Four strictly correlated electrons in a dot of 16 squares

In the continuous plane, the density ρ is constant on unit squares, listed with their lowest corners: A (0,0) 0.4, B (1,0) 0.15, C (2,0) 0.4, D (1,1) 0.3, E (2,1) 0.2, F (3,1) 0.1, G (0,2) 0.2, H (1,2) 0.15, J (2,2) 0.45, K (3,2) 0.25, L (0,3) 0.15, M (1,3) 0.3, P (2,3) 0.15, Q (3,3) 0.3, R (2,4) 0.3, Y (3,4) 0.2. Pairs at distance d repel with w = 1/d. V is the least mean repulsion of any plan, a joint distribution of the 4 positions with density ρ.

Bounds on V are rounded outwards (lower ones down, upper ones up). Gaps come from the printed numbers.

With ∫rρ = (8.45, 9.4) and ∫r²ρ ≈ 51.9667, the mean d² of a pair is at most (2/3)(51.9667 − 159.7625/4) ≈ 8.0174, which would need a fixed centre of mass. As w is falling and convex in d², V ≥ 2.119.

A plan on cell centres becomes a continuous one, with the same distances, when all particles slide together across their cells. This one gives V ≤ 2.536:
probability | cells | d² | repulsion, rounded
0.05 | ACJM | 4, 8, 10, 4, 10, 2 | 0.500 + 0.354 + 0.316 + 0.500 + 0.316 + 0.707 = 2.693
0.1 | ACJR | 4, 8, 20, 4, 16, 4 | 0.500 + 0.354 + 0.224 + 0.500 + 0.250 + 0.500 = 2.328
0.05 | ADKP | 2, 13, 13, 5, 5, 2 | 0.707 + 0.277 + 0.277 + 0.447 + 0.447 + 0.707 = 2.862
0.2 | AEMQ | 5, 10, 18, 5, 5, 4 | 0.447 + 0.316 + 0.236 + 0.447 + 0.447 + 0.500 = 2.393
0.15 | BHKR | 4, 8, 17, 4, 5, 5 | 0.500 + 0.354 + 0.243 + 0.500 + 0.447 + 0.447 = 2.491
0.05 | CDJR | 2, 4, 16, 2, 10, 4 | 0.707 + 0.500 + 0.250 + 0.707 + 0.316 + 0.500 = 2.980
0.2 | CGJY | 8, 4, 17, 4, 13, 5 | 0.354 + 0.500 + 0.243 + 0.500 + 0.277 + 0.447 = 2.321
0.05 | DFLP | 4, 5, 5, 13, 5, 4 | 0.500 + 0.447 + 0.447 + 0.277 + 0.447 + 0.500 = 2.618
0.05 | DFMQ | 4, 4, 8, 8, 4, 4 | 0.500 + 0.500 + 0.354 + 0.354 + 0.500 + 0.500 = 2.708
0.05 | DJLQ | 2, 5, 8, 5, 2, 9 | 0.707 + 0.447 + 0.354 + 0.447 + 0.707 + 0.333 = 2.995
0.05 | DKLP | 5, 5, 5, 10, 2, 4 | 0.447 + 0.447 + 0.447 + 0.316 + 0.707 + 0.500 = 2.864

For a lower bound, take any plan and round each coordinate up or down at random, independently and without bias, to a mesh of spacing h. That adds a variance of h²/6 on average, so if w″ ≤ κ the repulsion rises by at most κh²/6 for each pair and axis, or 2κh² in all. Lowering 1/d to (3c² − d²)/(2c³) for d < c makes κ = 2/c³. Whatever the plan, each cell's weight goes equally to its corners, giving node occupations m. So for any potential u on the nodes, the rounded plan costs at least the mesh bound, Σmu + min(repulsion − Σu), minimized over all their configurations. For h = 1 and c = 2.5, with an optimal u rounded:
y = 0, x = 0, 1, 2, 3: m = 0.1, 0.1375, 0.1375, 0.1; u = 0.004, 0.149, 0.204, 0.151
y = 1, x = 0, 1, 2, 3, 4: m = 0.1, 0.2125, 0.2625, 0.175, 0.025; u = 0.143, 0.395, 0.48, 0.405, 0.17
y = 2, x = 0, 1, 2, 3, 4: m = 0.05, 0.1625, 0.275, 0.25, 0.0875; u = 0.231, 0.51, 0.648, 0.563, 0.314
y = 3, x = 0, 1, 2, 3, 4: m = 0.0875, 0.2, 0.2625, 0.2875, 0.1375; u = 0.189, 0.482, 0.618, 0.548, 0.308
y = 4, x = 0, 1, 2, 3, 4: m = 0.0375, 0.1125, 0.1875, 0.2375, 0.125; u = 0.077, 0.286, 0.417, 0.378, 0.187
y = 5, x = 2, 3, 4: m = 0.075, 0.125, 0.05; u = 0.131, 0.117, 0
Rounded down, Σmu is 1.5301 and the minimum is 0.6865, with particles at (1, 2), (1, 2), (4, 2) and (3, 5).

Finer meshes, with upper bounds from sliding plans across cells of side h (the best of which stands for V in gap/V), give
h | nodes | c | mesh bound | 2κh², rounded up | V ≥ | V ≤ | gap/V | time
1 | 27 | 2.5 | 2.216 | 0.256 | 1.960 | 2.536 | 24% | 0.08 s
1/2 | 85 | 2.2 | 2.329 | 0.094 | 2.235 | 2.439 | 8.4% | 2 s

Averages over the finest plan (uncertified):
one electron in | the others' centre | nearest neighbour
A, around (0.5, 0.5) | (2.5, 2.7) | 2.2
B, around (1.5, 0.5) | (2.4, 3.2) | 2.1
C, around (2.5, 0.5) | (2.0, 3.0) | 2.1
D, around (1.5, 1.5) | (2.4, 2.7) | 1.9
E, around (2.5, 1.5) | (1.9, 2.4) | 2.0
F, around (3.5, 1.5) | (1.8, 2.8) | 2.0
G, around (0.5, 2.5) | (2.6, 2.4) | 2.1
H, around (1.5, 2.5) | (2.4, 2.2) | 1.9
J, around (2.5, 2.5) | (2.0, 2.4) | 1.9
K, around (3.5, 2.5) | (1.6, 2.3) | 2.0
L, around (0.5, 3.5) | (2.6, 2.2) | 2.2
M, around (1.5, 3.5) | (2.3, 1.9) | 2.0
P, around (2.5, 3.5) | (1.9, 1.9) | 1.9
Q, around (3.5, 3.5) | (1.6, 1.8) | 1.9
R, around (2.5, 4.5) | (2.1, 1.7) | 2.1
Y, around (3.5, 4.5) | (1.8, 1.9) | 2.2